Grand potential of free fermions on the trillium lattice with two types of bond at T = 1

The infinite trillium lattice has sites A, B, C and D in each cell (r₁,r₂,r₃). With a bare letter meaning cell 0, the bonds of type 1 are the translates of A–C, A–C(0,0,−1), A–D(0,1,−1), A–D(1,1,−1), B–C, B–C(−1,0,0), B–D and B–D(0,0,−1); those of type 2 are the translates of A–B, A–B(0,1,0), C–D(1,0,0) and C–D(1,1,0). Spinless fermions hop with the one-particle matrix h, whose elements are −2 on type 1 and −1 on type 2, at zero chemical potential. With Boltzmann's constant 1, bound W = −T ln 2 − Ω, where Ω is the grand potential per site.

Bounds are rounded outwards (lower ones down, upper ones up), and the gaps between them come from the printed numbers.

Over h's eigenvalues ε, Ω = ⟨ε⟩/2 − T⟨ln 2cosh(ε/2T)⟩. So W is the mean of g(x) = ln cosh((1/2)√x) over the spectrum of x = h². As a sum of T ln(1 + x/ν²) over Matsubara frequencies ν, g has derivatives of alternating sign. The largest absolute row sum of h is 10, so x ≤ 100.

Summing the squares in a row of hᵏ gives the diagonal of h²ᵏ.
h²: 4×2² + 2×1² = 18; h⁴: 18² + 12×4² + 16×2² + 2×1² = 582; h⁶: 4×64² + 2×35² + 24² + 8×20² + 8×16² + 6×12² + 4×10² + 20×8² + 20×4² + 4×2² + 2×1² = 27540.

For k = 0, 1, …, the moments mₖ = ⟨xᵏ⟩ begin 1, 18, 582, 27540, 1660230, 115328028, 8698559004, 690116904936. The means of (100 − x)xᵏ begin 82, 1218, 30660, 1093770, 50694972, 2834243796.

A Gauss, Radau or Lobatto rule replaces the spectrum by a few weighted nodes with the same moments up to order K, fixing none, one or both ends of x's range as nodes. The others are the roots of a polynomial that is orthogonal under the weight which vanishes at those ends. The rule integrates a Hermite interpolant of g, whose remainder has one sign, so rules with a node at 0 give lower bounds and the others upper bounds.
K = 1: Lobatto gives (41/50) g(0) + (9/50) g(100), so W ≥ 0.775.
   Gauss gives g(18), so W ≤ 1.443.
K = 2: Radau gives (43/97) g(0) + (54/97) g(97/3), so W ≥ 1.198.
   Radau gives 0.96305 g(609/41) + (129/3491) g(100) ≈ 1.2085 + 0.1591, so W ≤ 1.368.
K = 3: Lobatto gives 0.3361 g(0) + 0.64664 g(730/29) + 0.017226 g(100) ≈ 0 + 1.178 + 0.074, so W ≥ 1.252.
   Gauss, from the roots of 43x² − 2844x + 26166, gives 0.842107 g(11.0448) + 0.157893 g(55.0947) ≈ 0.84542 + 0.47664, so W ≤ 1.323.
K = 4: Radau, from the roots of 4361x² − 384885x + 5772285, gives 0.2395 g(0) + 0.691770 g(19.1547) + 0.06873 g(69.10) ≈ 0 + 1.0429 + 0.2380, so W ≥ 1.280.
   Radau, from the roots of 85883x² − 4362105x + 32681355, gives 0.7438 g(9.135) + 0.2471 g(41.66) + 0.009109 g(100) ≈ 0.644 + 0.627 + 0.039, so W ≤ 1.310.

Gaps are relative to the last row's midpoint, W ≈ 1.30, and some odd K are skipped.
K | W ≥ | W ≤ | gap/W
5 | 1.288 | 1.302 | 1.1%
6 | 1.2938 | 1.2997 | 0.45%
7 | 1.2954 | 1.2983 | 0.22%
8 | 1.2963 | 1.2977 | 0.11%
10 | 1.29688 | 1.29720 | 0.025%
12 | 1.297019 | 1.297095 | 0.0058%
14 | 1.297047 | 1.297067 | 0.0015%
These rules and 14 exact moments took 0.6 s. The high-temperature series begins 9/4 − 97/32 + 153/16 − 313599/7168 ≈ −34.97, with growing terms. Over a range of T, K = 8 gives:
T | W ≥ | W ≤
4 | 0.522481 | 0.522482
2 | 0.895503 | 0.895515
1 | 1.2963 | 1.2977
1/2 | 1.583 | 1.596
1/4 | 1.738 | 1.766

Now reverse the hopping's sign on the A–C(0,0,−1) and B–C(−1,0,0) bonds.
h²: 4×2² + 2×1² = 18; h⁴: 18² + 12×4² + 16×2² + 2×1² = 582; h⁶: 4×64² + 2×35² + 17×8² + 4×6² + 34×4² + 4×2² + 2×1² = 20628.
The moments become 1, 18, 582, 20628, 760134, 28846108, …, first differing at m₃. With the same K for both models, it takes K = 3 to prove that this raises Ω, by W ≤ 1.246 against the old bound, W ≥ 1.252.